Order of two Bloch levels at X in an orthorhombic lattice with space group Pbcm

A particle in the infinite continuum has H = −∇² + V, with

V = 1.5 C₁ + 2 C₂ + 2.5 C₃
C₁ = cos x
C₂ = sin x sin y
C₃ = cos x sin 2y sin z

The coordinates are the phases bᵢ·r of the cell's reciprocal basis, so ∇² = ∂x² + 1.5∂y² + 2∂z², with energies in units of ħ²b₁²/2m. Reciprocal vectors G = (h, j, l) have integer entries, and |G|² = h² + 1.5j² + 2l².

At Bloch vector k = (1/2, 0, 0), sector A is even under (x, y, z) → (−x, y + π, z), (x, −y + π, z + π) and (x, y, −z + π). Sector B is even under (x, −y + π, z + π) and (x, −y + π, −z), and odd under (−x, y + π, z). Bound their lowest levels, E_A and E_B, and Δ = E_B − E_A.

Bounds are rounded outwards (lower ones down, upper ones up), and each term in a sum's upper bound is rounded up. Percentages and bounds on Δ come from the printed numbers.

Term by term V ≥ −(1.5×1 + 2×1 + 2.5×1) = −6, and subdividing the cell proves V ≥ v = −4.26.

Sector A has symmetrized waves of kinetic energy 0.25, 1.75, 2.25, …, of which six are needed.

function | kinetic energy t | mean square
f₁ = cos(x/2) | 0.25 | 1/2
f₂ = sin(x/2) sin y | 1.75 | 1/4
f₃ = cos(3x/2) | 2.25 | 1/2
f₄ = sin(3x/2) sin y | 3.75 | 1/4
f₅ = cos(x/2) sin 2y sin z | 8.25 | 1/8
f₆ = cos(3x/2) sin 2y sin z | 10.25 | 1/8

C₁f₁ = (1/2) f₁ + (1/2) f₃
C₂f₁ = (1/2) f₂ + (1/2) f₄
C₃f₁ = (1/2) f₅ + (1/2) f₆
Vf₁ = 0.75 f₁ + f₂ + 0.75 f₃ + f₄ + 1.25 f₅ + 1.25 f₆

So f₁ has energy θ = 0.25 + 0.75 = 1, and squared couplings (after normalization) w₂ = 1²/2 = 0.5, w₃ = 0.75² = 0.5625, w₄ = 1²/2 = 0.5, w₅ = 1.25²/4 = 0.390625 and w₆ = 1.25²/4 = 0.390625. W = V − v is nonnegative with mean 5.01 in f₁, so Cauchy–Schwarz gives W ≥ |Wf₁⟩⟨Wf₁|/⟨f₁, Wf₁⟩ (Aronszajn). This rank-one term lifts the lowest level of −∇² + v from −4.01 to at least E, for any E between that and the next level, −2.51, at which Σ w/(t + v − E) ≤ 5.01²/(E + 4.01) − 5.01. At E = −2.56 the left side is 0.5/0.05 + 0.5625/0.55 + 0.5/2.05 + 0.390625/6.55 + 0.390625/8.55 ≤ 10.000 + 1.023 + 0.244 + 0.060 + 0.046 = 11.373 and the right is at least 12.3, so E_A ≥ −2.56. V averages −0.75 in f₂, so f₁ + u f₂ has energy (1 + u + 0.5 u²)/(1 + 0.5 u²), and u = −1.4 gives E_A ≤ 0.30.

Sector B starts at t = 0.25, 1.75, 2.25, …, of which six are needed.

function | t | mean square
g₁ = sin(x/2) | 0.25 | 1/2
g₂ = cos(x/2) sin y | 1.75 | 1/4
g₃ = sin(3x/2) | 2.25 | 1/2
g₄ = cos(3x/2) sin y | 3.75 | 1/4
g₅ = sin(x/2) sin 2y sin z | 8.25 | 1/8
g₆ = sin(3x/2) sin 2y sin z | 10.25 | 1/8

C₁g₁ = −(1/2) g₁ + (1/2) g₃
C₂g₁ = (1/2) g₂ − (1/2) g₄
C₃g₁ = −(1/2) g₅ + (1/2) g₆
Vg₁ = −0.75 g₁ + g₂ + 0.75 g₃ − g₄ − 1.25 g₅ + 1.25 g₆

Here θ = 0.25 − 0.75 = −0.5, and w₂ = 1²/2 = 0.5, w₃ = 0.75² = 0.5625, w₄ = 1²/2 = 0.5, w₅ = 1.25²/4 = 0.390625 and w₆ = 1.25²/4 = 0.390625. Now W has mean 3.51, and E = −2.63 lies between −4.01 and −2.51. The sum is 0.5/0.12 + 0.5625/0.62 + 0.5/2.12 + 0.390625/6.62 + 0.390625/8.62 ≤ 4.167 + 0.908 + 0.236 + 0.060 + 0.046 = 5.417, against 3.51²/1.38 − 3.51 ≥ 5.417, so E_B ≥ −2.63. V averages 0.75 in g₂, so g₁ + u g₂ has energy (−0.5 + u + 1.25 u²)/(1 + 0.5 u²), and u = −0.32 gives E_B ≤ −0.65.

So far −2.93 ≤ Δ ≤ 1.91, which leaves the order open. Now let P project on a sector's n functions of least kinetic energy, listed above or not. Ritz's upper bound ignores the rest. Schur's lower bound keeps the couplings to them, but lowers V to −4.26 among them. Aronszajn's lowers W = V + 4.26 ≥ 0 to WP(PWP)⁻¹PW, and also bounds the second level, which Temple's inequality needs.

sector | n | Ritz (upper) | Schur | Aronszajn | Temple | (upper − best lower)/splitting | time
A | 1 | 1.00 | −2.71 | −2.56 | no bound | 479% | 4 ms
A | 3 | −0.14 | −1.01 | −0.77 | no bound | 85% | 4 ms
A | 8 | −0.23 | −0.34 | −0.34 | −0.86 | 15% | 5 ms
A | 19 | −0.276 | −0.304 | −0.302 | −0.520 | 3.5% | 5 ms
A | 42 | −0.29750 | −0.29782 | −0.29781 | −0.30326 | 0.042% | 8 ms
A | 94 | −0.2977651 | −0.2977750 | −0.2977749 | −0.2980809 | 0.0013% | 21 ms
B | 1 | −0.50 | −2.87 | −2.63 | no bound | 286% | 5 ms
B | 3 | −0.77 | −1.61 | −1.46 | −7.50 | 93% | 6 ms
B | 8 | −0.92 | −1.11 | −1.09 | −1.39 | 23% | 6 ms
B | 19 | −1.0376 | −1.0428 | −1.0425 | −1.0687 | 0.66% | 7 ms
B | 42 | −1.04115 | −1.04166 | −1.04165 | −1.04636 | 0.067% | 11 ms
B | 94 | −1.0415994 | −1.0416013 | −1.0416013 | −1.0416360 | 0.00026% | 26 ms

Hence −0.7438362 ≤ Δ ≤ −0.7438245, and B is lower. Among all the levels at this k (uncertified), E_A is band 2 and E_B is band 1.

First-order perturbation theory gives Δ = −1.5. Second order gives 1 − 0.5/1.5 − 0.5625/2 − 0.5/3.5 − 0.390625/8 − 0.390625/10 ≈ 0.155 for A, which is provably too high, by about 61% of |Δ|. For B it gives −0.5 − 0.5/1.5 − 0.5625/2 − 0.5/3.5 − 0.390625/8 − 0.390625/10 ≈ −1.345, which is provably too low, by about 41% of |Δ|.

Against E_B ≈ −1.0416, at n = 8 the Ritz value, −0.9270, is 0.1146 too high and the Schur bound, −1.1027, is 0.0611 too low. The omitted part of the state has mean kinetic energy 8.9 and mean potential −1.5 (uncertified), where the bound assumes −4.26. Giving every omitted function the least of their kinetic energies, 7.75, makes the Schur bound −1.1451, which multiplies its error by 1.7. Using the floor −6 instead makes the Schur bound −1.1844, which multiplies its error by 2.3.